Charge transfer with five strictly correlated electrons on 8 sites of a simple cubic lattice

A finite lattice model has five electrons, at most two per site. The sites are A (0,0,0), B (0,0,1), C (3,0,0), D (4,0,0), E (3,1,0), F (4,1,0), G (4,0,1), H (4,1,1). The softened Coulomb pair energy 120/(r + 2) is rounded to w = 40, 35, 32, 24, 23, 23, 20, 20, 19 at squared distances r² = 1, 2, 3, 9, 10, 11, 16, 17, 18. A pair on one site has w = 60. For 0 ≤ x ≤ 1 the mean occupations are ρ = A 1 − x, B 1.4 − x, C 1.3 − x, D 0.6, E 0.6, F x, G 0.1 + x, H x. A plan is a mixture of configurations (lists of occupied sites) with these means, and V(x) is the least mean repulsion of any plan.

The pair energies are
   A  B  C  D  E  F  G  H
A 60 40 24 20 23 20 20 19
B    60 23 20 23 19 20 20
C       60 40 40 35 35 32
D          60 35 40 40 35
E             60 40 32 35
F                60 35 40
G                   60 40
H                      60

Lower bounds. For a potential u on the sites, let c be the least of repulsion minus summed u over the 504 configurations. Averaging over a plan gives V(x) ≥ c + Σ u_i ρ_i(x), a line of slope u_F + u_G + u_H − u_A − u_B − u_C. Each u below is optimal at the stated x, and a configuration that attains c is in brackets.
1. At x = 0, u = (24, 43, 42, 12, 21, 4, 4, 0) has c = 340 − 194 = 146 (ABBCC) and Σuρ = 159 − 101x, so V ≥ 305 − 101x.
2. At x = 1, u = (0, 1, 62, 72, 64, 73, 89, 74) has c = 299 − 299 = 0 (ADEGH) and Σuρ = 172.5 + 173x, so V ≥ 172.5 + 173x.
3. Lines 1 and 2 cross at x ≈ 0.48, where u = (0, 0, 33, 36, 30, 31, 29, 26) has c = 273 − 95 = 178 (ABCDH) and Σuρ = 85.4 + 53x, so V ≥ 263.4 + 53x.
4. Lines 1 and 3 cross at x ≈ 0.27, where u = (0, 18, 47, 24, 30, 21, 16, 15) has c = 288 − 119 = 169 (ABCDE) and Σuρ = 120.3 − 13x, so V ≥ 289.3 − 13x.
5. Lines 2 and 3 cross at x ≈ 0.76, where u = (0, 0, 62, 64, 65, 67, 59, 62) has c = 307 − 258 = 49 (ADEFH) and Σuρ = 163.9 + 126x, so V ≥ 212.9 + 126x.
6. Lines 1 and 4 cross at x ≈ 0.18, where u = (18, 37, 35, 12, 15, 5, 4, 0) has c = 310 − 139 = 171 (ABBCD) and Σuρ = 131.9 − 81x, so V ≥ 302.9 − 81x.
7. Lines 3 and 4 cross at x ≈ 0.39, where u = (0, 18, 33, 26, 30, 21, 18, 15) has c = 288 − 107 = 181 (ABCDE) and Σuρ = 103.5 + 3x, so V ≥ 284.5 + 3x.
8. Lines 3 and 5 cross at x ≈ 0.69, where u = (0, 1, 33, 35, 31, 32, 30, 28) has c = 271 − 96 = 175 (ABCFG) and Σuρ = 86.9 + 56x, so V ≥ 261.9 + 56x.
9. Lines 2 and 5 cross at x ≈ 0.86, where u = (0, 0, 62, 70, 65, 73, 65, 68) has c = 307 − 276 = 31 (ADEFH) and Σuρ = 168.1 + 144x, so V ≥ 199.1 + 144x.
10. Lines 1 and 6 cross at x ≈ 0.11, where u = (18, 37, 35, 11, 15, 4, 3, 0) has c = 310 − 138 = 172 (ABBCD) and Σuρ = 131.2 − 83x, so V ≥ 303.2 − 83x.
11. Lines 3 and 7 cross at x ≈ 0.42, where u = (0, 0, 33, 28, 31, 24, 18, 15) has c = 288 − 92 = 196 (ABCDE) and Σuρ = 80.1 + 24x, so V ≥ 276.1 + 24x.
12. Lines 2 and 9 cross at x ≈ 0.92, where u = (0, 1, 64, 74, 64, 73, 86, 69) has c = 299 − 293 = 6 (ADEGH) and Σuρ = 176 + 163x, so V ≥ 182 + 163x.
13. Lines 3 and 11 cross at x ≈ 0.44, where u = (0, 0, 33, 35, 31, 31, 25, 22) has c = 281 − 99 = 182 (ABCDF) and Σuρ = 85 + 45x, so V ≥ 267 + 45x.

Upper bounds. At both ends, and wherever the highest line changes, a plan attains it:
x = 0: 0.5 ABCDE + 0.3 ABBCC + 0.1 ABBCD + 0.1 ABCEG costs 0.5·288 + 0.3·340 + 0.1·310 + 0.1·280 = 305.
Lines 1 and 10, x = 1.8/18 = 0.1: 0.4 ABCDE + 0.2 ABBCD + 0.2 ABCEG + 0.1 ABCCH + 0.1 BBCCF costs 0.4·288 + 0.2·310 + 0.2·280 + 0.1·297 + 0.1·320 = 294.9.
Lines 10 and 6, x = 0.3/2 = 0.15: 0.35 ABCDE + 0.25 ABCEG + 0.15 ABCDH + 0.15 BBCCF + 0.1 ABBCD costs 0.35·288 + 0.25·280 + 0.15·273 + 0.15·320 + 0.1·310 = 290.75.
Lines 6 and 4, x = 13.6/68 = 0.2: 0.4 ABCDE + 0.2 ABCDH + 0.2 ABCEG + 0.1 BBCCF + 0.1 BBCFG costs 0.4·288 + 0.2·273 + 0.2·280 + 0.1·320 + 0.1·289 = 286.7.
Lines 4 and 7, x = 4.8/16 = 0.3: 0.3 ABCDE + 0.2 ABCFG + 0.2 BCDEH + 0.1 ABCDH + 0.1 ABCEG + 0.1 BBCFG costs 0.3·288 + 0.2·271 + 0.2·303 + 0.1·273 + 0.1·280 + 0.1·289 = 285.4.
Lines 7 and 11, x = 8.4/21 = 0.4: 0.4 ABCFG + 0.4 BCDEH + 0.1 ABCDE + 0.1 ABDEG costs 0.4·271 + 0.4·303 + 0.1·288 + 0.1·273 = 285.7.
Lines 11 and 13, x = 9.1/21 = 13/30: 0.4 BCDEH + 11/30 ABCFG + 2/15 ABDEG + 1/30 ABCDF + 1/30 ACDEH + 1/30 BCEFG costs 0.4·303 + (11/30)·271 + (2/15)·273 + (1/30)·281 + (1/30)·303 + (1/30)·302 = 286.5.
Lines 13 and 3, x = 3.6/8 = 0.45: 0.4 ABCFG + 0.4 BCDEH + 0.1 ABDEG + 0.05 ACDEH + 0.05 BDEFG costs 0.4·271 + 0.4·303 + 0.1·273 + 0.05·303 + 0.05·304 = 287.25.
Lines 3 and 8, x = 1.5/3 = 0.5: 0.4 ABCFG + 0.4 BCDEH + 0.1 ADEGH + 0.1 BDEFG costs 0.4·271 + 0.4·303 + 0.1·299 + 0.1·304 = 289.9.
Lines 8 and 5, x = 49/70 = 0.7: 0.3 ADEGH + 0.2 BCDFH + 0.2 BCEFG + 0.2 BCFGH + 0.1 BDEFG costs 0.3·299 + 0.2·304 + 0.2·302 + 0.2·299 + 0.1·304 = 301.1.
Lines 5 and 9, x = 13.8/18 = 23/30: 4/15 BCFGH + 7/30 ADEGH + 7/30 BDEFG + 2/15 BCDFH + 2/15 CEFGH costs (4/15)·299 + (7/30)·299 + (7/30)·304 + (2/15)·304 + (2/15)·364 = 309.5.
Lines 9 and 12, x = 17.1/19 = 0.9: 0.4 BCFGH + 0.4 DEFGH + 0.1 ADEGH + 0.1 BDEFG costs 0.4·299 + 0.4·372 + 0.1·299 + 0.1·304 = 328.7.
Lines 12 and 2, x = 9.5/10 = 0.95: 0.5 DEFGH + 0.35 BCFGH + 0.05 ADEGH + 0.05 BDFGH + 0.05 BEFGG costs 0.5·372 + 0.35·299 + 0.05·299 + 0.05·309 + 0.05·316 = 336.85.
x = 1: 0.5 DEFGH + 0.3 BCFGH + 0.1 BDFGH + 0.1 EFGGH costs 0.5·372 + 0.3·299 + 0.1·309 + 0.1·389 = 345.5.
Mixing neighbouring plans attains it in between, so V is exact throughout. Its greatest sag below its end-to-end chord is 36.05, and relative to that the largest gap was 91% with 2 lines, 22% with 3, 13% with 4, 4.6% with 5 to 8, 1.3% with 9 or 10, 0.91% with 11 and 0.27% with 12.

At a kink two potentials are optimal, so their difference stops a combination of counts n from fluctuating:
x | slope | in every optimal plan
0.1 | −101 → −83 | 6n(FH) + 5n(DG) − n(C) = 4, and also n(ABCE) = 4
0.15 | −83 → −81 | n(DFG) = 1
0.2 | −81 → −13 | 4n(F) + 3n(EH) − 30n(A) − 31n(B) = −58, and also n(AB) = 2
0.3 | −13 → 3 | n(DG) − 7n(C) = −6
0.4 | 3 → 24 | 3n(F) + 2n(D) + n(E) − 18n(B) = −15, and also n(B) = 1
13/30 | 24 → 45 | n(DFGH) = 2
0.45 | 45 → 53 | 4n(GH) + n(D) − n(E) = 4, and also n(GH) = 1
0.5 | 53 → 56 | n(H) − n(AC) − 2n(D) = −2, and also n(BGH) = 2
0.7 | 56 → 126 | 6n(F) + 5n(EH) − 29n(A) − 30n(B) = −19, and also n(AB) = 1
23/30 | 126 → 144 | n(DFGH) = 3
0.9 | 144 → 163 | 21n(G) + 4n(D) + 2n(C) + n(BH) − n(E) = 25, and also n(G) = 1
0.95 | 163 → 173 | 5n(H) + 3n(G) − 2n(CD) = 6, and also n(GH) = 2
For any bias b between 56 and 126, V(x) − bx is least at x = 0.7.